Temple's inequality for the spin-1 XXZ model on a triangle with a tail

The bonds ⟨ij⟩ are 1–2, 1–3, 2–3, 3–4. H = Σ J [Δ SᵢᶻSⱼᶻ − SᵢˣSⱼˣ − SᵢʸSⱼʸ], in the sector whose total Sᶻ is N below its maximum. Enclose the lowest eigenvalue E₀ for
  (a) N = 4; J = 6 on 3–4 and 2 elsewhere; Δ = 4
  (b) N = 4; J = 2; Δ = 1

Bounds on energies and overlaps are rounded outwards (lower ones down, upper ones up). Percentages come from the rounded numbers as printed.

(a) Label each site by its number m of steps down from Sᶻ = 1, and write each coefficient as ψ times the root of the product of the binomial coefficients C(2, m). No off-diagonal element is positive, so by Perron–Frobenius some ground state is nonnegative and has every symmetry. Up to the site permutation (1 2), and flipping all spins, the amplitudes (with their weights) are ψ₁ on 2200 (2), ψ₂ on 2110 (16), ψ₃ on 2101 (16), ψ₄ on 2020 (4), ψ₅ on 2011 (8), ψ₆ on 1120 (8), ψ₇ on 1111 (16). The weight w counts the configurations that share an amplitude, times that product. H is symmetric for the squared norm Σ wψ², and ⟨H⟩ = Σ wψ(Hψ)/Σ wψ². On the amplitudes, H acts as
  (Hψ)₁ = 16ψ₁ − 8ψ₂
  (Hψ)₂ = −ψ₁ − 2ψ₂ − 6ψ₃ − ψ₄ − 2ψ₆
  (Hψ)₃ = −6ψ₂ − 10ψ₃ − 2ψ₅ − 4ψ₇
  (Hψ)₄ = −4ψ₂ − 32ψ₄ − 12ψ₅ − 4ψ₆
  (Hψ)₅ = −4ψ₃ − 6ψ₄ − 8ψ₅ − 4ψ₇
  (Hψ)₆ = −4ψ₂ − 2ψ₄ − 24ψ₆ − 12ψ₇
  (Hψ)₇ = −4ψ₃ − 2ψ₅ − 6ψ₆

Delete row and column 4. What is left maps (1, 1, 1, 1, 3, 1) to (8, −15, −22, −16, −88, −24), so none of its levels is below the smallest entry-by-entry ratio of the second vector to the first (Barta). By interlacing, the second level of these equations is at least β = −88/3. Then ⟨(H − E₀)(H − β)⟩ ≥ 0 gives E₀ ≥ ⟨H⟩ − σ²/(β − ⟨H⟩), for a state of variance σ² with ⟨H⟩ < β (Temple), while E₀ ≤ ⟨H⟩.

ψ = (0, 0, 0, 4, 1, 1, 0) has Hψ = (0, −6, −2, −144, −32, −32, −8), and
  ⟨ψ|ψ⟩ = 64 + 8 + 8 = 80
  ⟨ψ|Hψ⟩ = −2304 − 256 − 256 = −2816
  ⟨Hψ|Hψ⟩ = 576 + 64 + 82944 + 8192 + 8192 + 1024 = 100992
So ⟨H⟩ = −2816/80 = −176/5 = −35.2 and σ² = 100992/80 − (2816/80)² = 23.36. In terms of the three sums, Temple's bound is (β⟨ψ|Hψ⟩ − ⟨Hψ|Hψ⟩)/(β⟨ψ|ψ⟩ − ⟨ψ|Hψ⟩), so E₀ ≥ [−(88/3)·(−2816) − 100992]/[−(88/3)·80 + 2816] = −431/11 ≥ −39.1819.

ψ = (0, 1, 1, 16, 4, 4, 1) has Hψ = (−8, −32, −28, −580, −136, −144, −36), and
  ⟨ψ|ψ⟩ = 16 + 16 + 1024 + 128 + 128 + 16 = 1328
  ⟨ψ|Hψ⟩ = −512 − 448 − 37120 − 4352 − 4608 − 576 = −47616
  ⟨Hψ|Hψ⟩ = 128 + 16384 + 12544 + 1345600 + 147968 + 165888 + 20736 = 1709248
So ⟨H⟩ = −47616/1328 = −2976/83 ≤ −35.8554 and σ² = 1709248/1328 − (47616/1328)² ≈ 1.4731. Then E₀ ≥ [−(88/3)·(−47616) − 1709248]/[−(88/3)·1328 + 47616] ≥ −36.0813. This state's squared overlap with the ground state is at least (β − ⟨H⟩)/(β − E₀) (Eckart), and so by the lower bound at least 0.966.

Hence −36.0813 ≤ E₀ ≤ −35.8554, a gap of 5.9% of the trial energy's depth below the best unsymmetrized configuration (at −32). Numerically (uncertified) E₀ ≈ −35.9182, so the lower bound has 72% of the slack.

(b) Now
  (Hψ)₁ = −8ψ₂
  (Hψ)₂ = −ψ₁ − 2ψ₂ − 2ψ₃ − ψ₄ − 2ψ₆
  (Hψ)₃ = −2ψ₂ − 4ψ₃ − 2ψ₅ − 4ψ₇
  (Hψ)₄ = −4ψ₂ − 4ψ₄ − 4ψ₅ − 4ψ₆
  (Hψ)₅ = −4ψ₃ − 2ψ₄ − 2ψ₅ − 4ψ₇
  (Hψ)₆ = −4ψ₂ − 2ψ₄ − 2ψ₆ − 4ψ₇
  (Hψ)₇ = −4ψ₃ − 2ψ₅ − 2ψ₆

Delete row and column 7. What is left maps (1, 1, 1, 2, 1, 1) to (−8, −9, −8, −20, −10, −10), so β = −10.

ψ = (1, 2, 2, 4, 3, 2, 2) has Hψ = (−16, −17, −26, −44, −30, −28, −18), and
  ⟨ψ|ψ⟩ = 2 + 64 + 64 + 64 + 72 + 32 + 64 = 362
  ⟨ψ|Hψ⟩ = −32 − 544 − 832 − 704 − 720 − 448 − 576 = −3856
  ⟨Hψ|Hψ⟩ = 512 + 4624 + 10816 + 7744 + 7200 + 6272 + 5184 = 42352
So ⟨H⟩ = −3856/362 = −1928/181 ≤ −10.6519 and σ² = 42352/362 − (3856/362)² ≈ 3.5308. Then E₀ ≥ [−10·(−3856) − 42352]/[−10·362 + 3856] = −948/59 ≥ −16.0678.

ψ = (5, 7, 9, 16, 11, 10, 7) has Hψ = (−56, −73, −100, −176, −118, −108, −78), and
  ⟨ψ|ψ⟩ = 50 + 784 + 1296 + 1024 + 968 + 800 + 784 = 5706
  ⟨ψ|Hψ⟩ = −560 − 8176 − 14400 − 11264 − 10384 − 8640 − 8736 = −62160
  ⟨Hψ|Hψ⟩ = 6272 + 85264 + 160000 + 123904 + 111392 + 93312 + 97344 = 677488
So ⟨H⟩ = −62160/5706 ≤ −10.8937 and σ² = 677488/5706 − (62160/5706)² ≈ 0.0578. Then E₀ ≥ [−10·(−62160) − 677488]/[−10·5706 + 62160] ≥ −10.9585. This state's squared overlap with the ground state is at least 0.932.

Hence −10.9585 ≤ E₀ ≤ −10.8937, a gap of 0.94% of the trial energy's depth below the best unsymmetrized configuration (at −4). Numerically E₀ ≈ −10.9001, so the lower bound has 90% of the slack.